Ising model on the fcc lattice, with J₁, J₃ and J₄

The infinite fcc lattice consists of the integer points (x, y, z) with x + y + z even, with metric R² = x² + y² + z². Each site has a spin σ = ±1, and H = Σ J σᵢσⱼ, counting each pair once, with couplings labelled by symmetry class.

class | R² | example | pairs per site
1 | 2 | (0,0,0) to (1,1,0) | 6
3 | 6 | (0,0,0) to (2,1,1) | 12
4 | 8 | (0,0,0) to (2,2,0) | 6

Bound the ground-state energy per site, E₀, for (J₁, J₃, J₄) = (−3, 1, 2), (4, −1, 1), (1, 1, −1), (2, 1, 2) and (3, 2, 1).

With spatial averages C = ⟨σᵢσⱼ⟩, the energy per site is E = 6J₁C₁ + 12J₃C₃ + 6J₄C₄. An inequality that holds in every state of a small cluster can be averaged over all the cluster's symmetry images. That makes it a linear constraint on these moments in any configuration, periodic or not. Below, a, b, c, … are the values on a cluster's sites, in order, and brackets give the classes of their pairs. Each step adds a constraint that the last optimum violates, and minimizes E again. The steps were picked from a wider search, with the final certificate known.

For (−3, 1, 2), E = −18C₁ + 12C₃ + 12C₄. Term by term, E ≥ −42 at the moments (C₁, C₃, C₄) = (1, −1, −1).
On the straight row a (0,0,0), b (1,1,0), c (2,2,0) [ab, bc in class 1; ac in 4], ⟨(a−b+c)²⟩ = 3 − 4C₁ + 2C₄ ≥ 1, as the sum is odd, so L₁ = 1 − 2C₁ + C₄ ≥ 0. It was −2 at the last optimum; now linear programming gives E ≥ −24 at (0, −1, −1).
On the equilateral triangle a (1,2,−1), b (0,0,0), c (2,1,1) [all pairs in class 3], (a+b+c)² ≥ 1 gives L₂ = 1 + 3C₃ ≥ 0. It was −2; now E ≥ −16 at (0, −1/3, −1).
On (2,0,0), (0,2,0), (0,0,2) [all pairs in class 4], (a+b+c)² ≥ 1 gives L₃ = 1 + 3C₄ ≥ 0. It was −2; now E ≥ −14 at (1/3, −1/3, −1/3).
The certificate is E + 14 = 9L₁ + 4L₂ + L₃, in which no term is negative. From above, a search of periodic cells suggests σ = −1 only where z ≡ 0, 1 mod 4 (4-site cell). Per cell 8 of 24, 32 of 48 and 16 of 24 pairs are antiparallel, which matches the optimum, so E₀ = −14.
Relative to the ordering energy (a uniformly random configuration’s energy minus this one’s), 14, the gap went 200%, 71%, 14%, 0, and dropping one constraint reopens it to 86% (L₁), 57% (L₂) or 14% (L₃). For general couplings the multipliers are −3J₁ on L₁, 4J₃ on L₂ and J₁ + 2J₄ on L₃. Varying J₄ alone, the proof holds for J₄ ≥ 3/2.

For (4, −1, 1), E = 24C₁ − 12C₃ + 6C₄. With L₁ to L₃, E ≥ −38 at (−1, 1, −1/3).
On (0,0,0), (1,1,0), (1,0,1) [all pairs in class 1], (a+b+c)² ≥ 1 gives L₄ = 1 + 3C₁ ≥ 0. It was −2; now E ≥ −22 at (−1/3, 1, −1/3).
On (0,0,0), (2,2,0), (1,1,2) [ac, bc in 3; ab in 4], (a+b−c)² ≥ 1 gives L₅ = 1 − 2C₃ + C₄ ≥ 0. It was −4/3; now E ≥ −14 at (−1/3, 1, 1).
The certificate is E + 14 = 8L₄ + 6L₅. Take σ = −1 only where 2x + z ≡ 0, 1 mod 4 (4-site cell, chalcopyrite-like order). Per cell 16 of 24, 16 of 48 and 16 of 24 pairs are antiparallel, and the moments are (−1/3, 1/3, −1/3), so E₀ = −14.
Relative to the ordering energy, 14, the gap went 171%, 57%, 0, and dropping one constraint reopens it to 114% (L₄) or 57% (L₅). The simpler choice of σ = −1 only where y ≡ 0 mod 2 (2-site cell, L1₀ order) has moments (−1/3, −1/3, 1), so the certificate's nonzero term is L₅ = 8/3, and it lies 6·(8/3) = 16 above the lower bound.

For (1, 1, −1), E = 6C₁ + 12C₃ − 6C₄. With L₁ to L₅, E ≥ −12 at (−1/3, −1/3, 1).
The certificate is E + 12 = 4L₂ + 2L₄ + 6(1 − C₄). Take σ = −1 only where y ≡ 0 mod 2 (2-site cell, L1₀ order). Per cell 8 of 12, 16 of 24 and 0 of 12 pairs are antiparallel, which matches the optimum, so E₀ = −12.
Relative to the ordering energy, 12, dropping one constraint reopens the gap to 67% (L₂) or 33% (L₄). For general couplings the multipliers are 4J₃ on L₂, 2J₁ on L₄ and −6J₄ on (1 − C₄). Varying J₃ alone, the proof holds for J₃ ≥ 0.

For (2, 1, 2), E = 12C₁ + 12C₃ + 12C₄. With L₁ to L₅, E ≥ −12 at (−1/3, −1/3, −1/3).
On a (0,0,0), b (1,1,0), c (2,2,0), d (2,0,2), e (0,2,2) [ab, bc in 1; bd, be in 3; ac, ad, ae, cd, ce, de in 4], ⟨(a+b+c+d+e)²⟩ = 5 + 4C₁ + 4C₃ + 12C₄ ≥ 1, so L₆ = 1 + C₁ + C₃ + 3C₄ ≥ 0. It was −2/3; now E ≥ −28/3 at (−1/3, −1/3, −1/9).
On a cluster of 16 sites, optimized weights (not listed), checked on all 2¹⁶ states, give L₇ = 18 + 43C₁ + 34C₃ + 41C₄ ≥ 0. It was −110/9; now E ≥ −6 at (1/12, −1/3, −1/4).
The certificate is E + 6 = (9/11)L₂ + (3/11)L₆ + (3/11)L₇. Take σ = −1 only where 3x − z ≡ 0, 1, 3, 4, 7 mod 10 (10-site cell). Per cell 28 of 60, 80 of 120 and 36 of 60 pairs are antiparallel, and the moments are (1/15, −1/3, −1/5), so −6 ≤ E₀ ≤ −28/5. The gap, (3/11)·(2/15) + (3/11)·(4/3) = 2/5, comes from L₆ = 2/15 and L₇ = 4/3. The search did not close it.
Relative to the ordering energy, 28/5, the gap went 114%, 67%, 7.1%, and dropping one constraint widens it to 35% (L₂), 8.0% (L₆) or 67% (L₇). The simpler choice of σ = −1 only where 3x − y − 3z ≡ 0, 2, 6, 12 mod 16 (8-site cell) has moments (1/12, −1/3, −1/6), so the certificate's nonzero terms are L₆ = 1/4 and L₇ = 41/12, and it lies (3/11)·(1/4) + (3/11)·(41/12) = 1 above the lower bound.

For (3, 2, 1), E = 18C₁ + 24C₃ + 6C₄. With L₁ to L₇, E ≥ −528/41 at (−1/3, −1/3, 23/123).
On the centred hexagon a (0,1,−1), b (1,2,−1), c (0,0,0), d (1,1,0), e (2,2,0), f (1,0,1), g (2,1,1) [ab, ac, ad, bd, be, cd, cf, de, df, dg, eg, fg in 1; ae, af, bc, bg, cg, ef in 3; ag, bf, ce in 4], ⟨(a+b+c+d+e+f+g)²⟩ = 7 + 24C₁ + 12C₃ + 6C₄ ≥ 1, so L₈ = 1 + 4C₁ + 2C₃ + C₄ ≥ 0. It was −100/123; now E ≥ −1168/121 at (−7/121, −1/3, −37/363).
On a cluster of 19 sites, optimized weights (not listed), checked on all 2¹⁹ states, give L₉ = 359 + 981C₁ + 828C₃ + 384C₄ ≥ 0. It was −1560/121; now E ≥ −352/37 at (−3/37, −1/3, −1/111).
The certificate is E + 352/37 = (140/37)L₂ + (342/185)L₈ + (2/185)L₉. Take σ = −1 only where 3x + z ≡ 0, 1, 4 mod 6 (6-site cell). Per cell 20 of 36, 48 of 72 and 16 of 36 pairs are antiparallel, and the moments are (−1/9, −1/3, 1/9), so −352/37 ≤ E₀ ≤ −28/3. The gap, (2/185)·(50/3) = 20/111, comes from L₉ = 50/3. The search did not close it.
Relative to the ordering energy, 28/3, the gap went 38%, 3.4%, 1.9%, and dropping one constraint widens it to 76% (L₂), 9.2% (L₈) or 3.4% (L₉). The simpler choice of σ = −1 only where y ≡ 0 mod 2 (2-site cell, L1₀ order) has moments (−1/3, −1/3, 1), so the certificate's nonzero term is L₉ = 140, and it lies (2/185)·140 = 56/37 above the lower bound.

The searches whose results were kept took 3 s.